How a Zeeman field on C5 polarizes the rest of [CH₂CHCHCHCHOH]⁺

C₅H₇O⁺ is the planar all-trans zigzag CH₂–CH–CH–CH–CH–OH, numbered 1 to 6 in that order. Its chain bonds lie in the yz plane at ±30° to +y, with the even atoms towards +z, and all its angles are 120°, with the zigzag continued by the H on O6. It has C1–C2 = 1.36, C2–C3 = 1.43, C3–C4 = 1.39, C4–C5 = 1.39, C5–O6 = 1.29, C–H = 1.09 and O–H = 0.97 Å. Ĥ is the Coulomb Hamiltonian of 6 π electrons (38 more are frozen) in 6 orbitals: π₁² π₂² π₃² of Hartree–Fock (RHF) in cc-pVDZ, and the 3 virtual π combinations closest to the STO-3G space. Its rounded integrals define a finite-basis problem, not the continuum one. Energies are in Eh, with totals counted from E(RHF) = −268.020 Eh. The Fock levels are π₁ −0.802 (73% on O6), π₂ −0.636 (31% on C3), π₃ −0.521 (30% on C4), π₄ −0.097 (37% on C3), π₅ 0.086 and π₆ 0.203 (30% on C3). Percentages are uncertified weights of orbitals on atoms and, below, of vectors in excitations i → a of the RHF determinant (only the largest are listed).

ψ is the lowest of 175 ¹A′ states (in Cs), with energy E₀. Let O_b be the π spin S_z on atom b, in Löwdin-orthogonalized projections of the valence STO-3G functions. Adding −εO_a to Ĥ, where a is C5, changes ⟨O_b⟩ by εR_b to first order. Bound R_b, first when b is C1. Bounds are rounded outwards. Widths are taken from the printed bounds; other table entries, intermediate steps and diagnostics use unrounded values.

As an exception, the self-response's ratio to the uncoupled one comes from the printed numbers. Its range is rounded outwards.

R_b = 2⟨f|K⁻¹|g⟩, where K = Ĥ − E₀, and f and g are O_aψ and O_bψ, both triplets. An untimed diagonalization, then verified, supplies ψ and the gap in K ⪰ Δ for each symmetry in which f has a part:
symmetry | states | lowest state | Δ | f consists of | ‖f‖ | ‖g‖ | ⟨f, g⟩
³A′ | 189 | 87% π₃ → π₄ | 0.146 | 33% π₁ → π₄ and 26% π₁ → π₅ | 0.3613 | 0.3992 | −0.0082

For any x and y, with residuals r = f − Kx and s = g − Ky, J = ⟨f, y⟩ + ⟨x, s⟩ is off by ⟨r|K⁻¹|s⟩. As ‖2K⁻¹ − 1/Δ‖ ≤ 1/Δ, R_b lies in 2J + (⟨r, s⟩ ± ‖r‖‖s‖)/Δ (Barnsley–Robinson). With x = y = 0 this is (−0.008205 ± 0.3613×0.3992)/0.146 ≈ [−1.05, 0.94]. Taking x = f/ω, with f's mean excitation energy ω = 0.344, and y likewise, gives −0.1239 + (−0.005895 ± 0.1199×0.1353)/0.146 ≈ [−0.28, −0.05]. Later rows make J stationary in larger spaces: the span of O_cψ over all atoms c, or excitations of the determinant. Widths are relative to the uncertified R_b = −0.199.
x and y | dimension | ms | 2J | centre shift | ± | R_b | relative width | R_a
x = y = 0 | 0 | 1 | 0 | −0.056 | 0.988 | [−1.05, 0.94] | 1000% | [0.00, 1.79]
x ∝ f, y ∝ g | 1 | 1 | −0.124 | −0.04 | 0.111 | [−0.28, −0.05] | 116% | [0.75, 0.96]
span of all O_cψ | 5 | 2 | −0.1947 | −0.0082 | 0.0389 | [−0.242, −0.164] | 39% | [0.82, 0.95]
singles | 9 | 2 | −0.158 | −0.112 | 0.579 | [−0.85, 0.31] | 583% | [0.73, 1.52]
up to doubles | 54 | 2 | −0.167 | −0.105 | 0.539 | [−0.82, 0.27] | 548% | [0.75, 1.48]
up to triples | 135 | 2 | −0.1988 | −0.0002 | 0.0152 | [−0.215, −0.183] | 16% | [0.853, 0.873]
up to quadruples | 180 | 2 | −0.1988 | 0.0001 | 0.0077 | [−0.207, −0.191] | 8.0% | [0.854, 0.865]

The 5 vectors made from the correlated ψ give an interval 14 times narrower than the 54 excitations of the determinant.

For all atoms, beside the uncertified sum over uncoupled RHF orbitals:
b | bonds from C5 | ⟨f, g⟩ | uncoupled | x ∝ f, y ∝ g | span of all O_cψ | up to quadruples | first of all the trial spaces to fix the sign
C5 | 0 | 0.1305 | 0.319 | [0.75, 0.96] | [0.82, 0.95] | [0.854, 0.865] | x ∝ f, y ∝ g
C4 | 1 | −0.0567 | −0.129 | [−0.39, −0.22] | [−0.34, −0.22] | [−0.279, −0.264] | x ∝ f, y ∝ g
O6 | 1 | −0.0534 | −0.085 | [−0.31, −0.18] | [−0.253, −0.187] | [−0.221, −0.208] | x ∝ f, y ∝ g
C3 | 2 | −0.0121 | −0.058 | [−0.32, −0.05] | [−0.30, −0.14] | [−0.225, −0.209] | x ∝ f, y ∝ g
C2 | 3 | −0.0002 | −0.011 | [−0.10, 0.13] | [0.004, 0.077] | [0.035, 0.049] | span of all O_cψ
C1 | 4 | −0.0082 | −0.035 | [−0.28, −0.05] | [−0.242, −0.164] | [−0.207, −0.191] | x ∝ f, y ∝ g

Alternation of the sign with the number of bonds provably fails at C3, C2 and C1. The uncoupled estimate has the wrong sign at C2. By the best bounds on R_a, the self-response is 2.67 to 2.72 times the uncoupled one.